Driven two-mode Jaynes–Cummings model: lowest level of a sector

A doublet (σz = ±1, σ₊ = σ₋† = |↑⟩⟨↓|) couples to untruncated oscillators a and b. In units of a's quantum,
H = a†a + b†b + 0.1σz + 0.2(abσ₊ + a†b†σ₋) + (σ₊ + σ₋).
Enclose the lowest energy E among the states that H connects to |0,0,↓⟩ (no quanta in a, none in b).

Bounds are rounded outwards (lower ones down, upper ones up). Gaps, misses and percentage errors come from the printed numbers.

abσ₊ annihilates |0,0,↓⟩, and σ₊ and a†b†σ₋ alternately generate |0,0,↓⟩, |0,0,↑⟩, |1,1,↓⟩, |1,1,↑⟩, |2,2,↓⟩, …. In this chain d(n) = ⟨n|H|n⟩ and β(n) = ⟨n−1|H|n⟩², counting sites from 0.
|j,j,↓⟩: d(2j) = j + j − 0.1 = 2j − 0.1, β(2j) = 0.04j².
|j,j,↑⟩: d(2j+1) = j + j + 0.1 = 2j + 0.1, β(2j+1) = 1.
Thus d = −0.1, 0.1, 1.9, 2.1, 3.9, 4.1, 5.9, 6.1, … and β = 0, 1, 0.04, 1, 0.16, 1, 0.36, 1, ….

For any weight q > 0, a link can lower the energy by at most qψ(n)² + (β/q)ψ(n−1)², by a completed square. So H ≥ diag R, with R(n) = d(n) − q(n) − β(n+1)/q(n+1) and q(0) = 0. The weights q(2j) = j and q(2j+1) = 1 give
R(2j) = 2j − 0.1 − j − 1 = j − 1.1,
R(2j+1) = 2j + 0.1 − 1 − 0.04(j+1) = 1.96j − 0.94.
So R = −1.1, −0.94, −0.1, 1.02, 0.9, … and E ≥ R(0) = −1.1.

Now keep sites 0 to 3 exact. For the tail, q(2j) = 1.6j and q(2j+1) = 2.5 give
R(2j) = 2j − 0.1 − 1.6j − 0.4 = 0.4j − 0.5,
R(2j+1) = 2j + 0.1 − 2.5 − 0.025(j+1) = 1.975j − 2.425.
Beyond site 3, R(n) ≥ R(4) = 0.3 ≥ x = −1.013, so there the pivots of H − x, eliminated inwards by p(n) = d(n) − x − β(n+1)/p(n+1), are at least q(n). From q(4) = 3.2, rounding down:
p(3): 3.113 − 0.16/3.2 → 3.063
p(2): 2.913 − 1/3.063 → 2.586
p(1): 1.113 − 0.04/2.586 → 1.097
p(0): 0.913 − 1/1.097 → 0.001
All are positive, so E ≥ −1.013. The state ψ = (20, −18, 1) has Σψ² = 725 and Σdψ² = −40 + 32.4 + 1.9 = −5.7, and the links subtract 2(360√1 + 18√0.04) ≥ 727.2, so ⟨H⟩ ≤ (−5.7 − 727.2)/725 ≤ −1.01.

The coupling lowers the level by S = d(0) − E ≈ 0.912. Each row is a separate certificate, whose pivots keep more digits than the worked ones.
last site kept | lower (pivots) | upper (chain cut there) | gap/S | time
1 | −1.017 | −1.004 | 0.014 | 2 ms
2 | −1.01219 | −1.01119 | 0.0011 | 2 ms
3 | −1.011984 | −1.011968 | 1.8e-5 | 3 ms
4 | −1.01197891 | −1.01197807 | 9.2e-7 | 3 ms
5 | −1.0119784688 | −1.0119784627 | 6.7e-9 | 3 ms

The bound −1.1 misses by 9.7% of S, of which 86% is ⟨R⟩ − R(0) and 14% the dropped squares. Uncertified, ⟨a†a⟩ ≈ 0.00300, ⟨b†b⟩ ≈ 0.00300 and ⟨σz⟩ ≈ −0.094.

Second-order perturbation theory about site 0 gives −0.1 − 1/0.2 ≈ −5.100, which is too low by 448% of S. Fourth order adds (1/0.2²)(1/0.2 − 0.04/2) ≈ 124.500, and the sum, 119.400, is too high by 13203% of S.

With the couplings scaled by λ, new round weights, and the miss and S taken from each row's upper bound:
λ | bound from the least R | E | its miss/S
0.25 | −0.3500 | [−0.2697, −0.2696] | 47%
0.5 | −0.5300 | [−0.5117, −0.5116] | 4.5%
1.5 | −1.6000 | [−1.5186, −1.5185] | 5.7%
2 | −2.1000 | [−2.0287, −2.0286] | 3.7%
3 | −3.1000 | [−3.0580, −3.0579] | 1.4%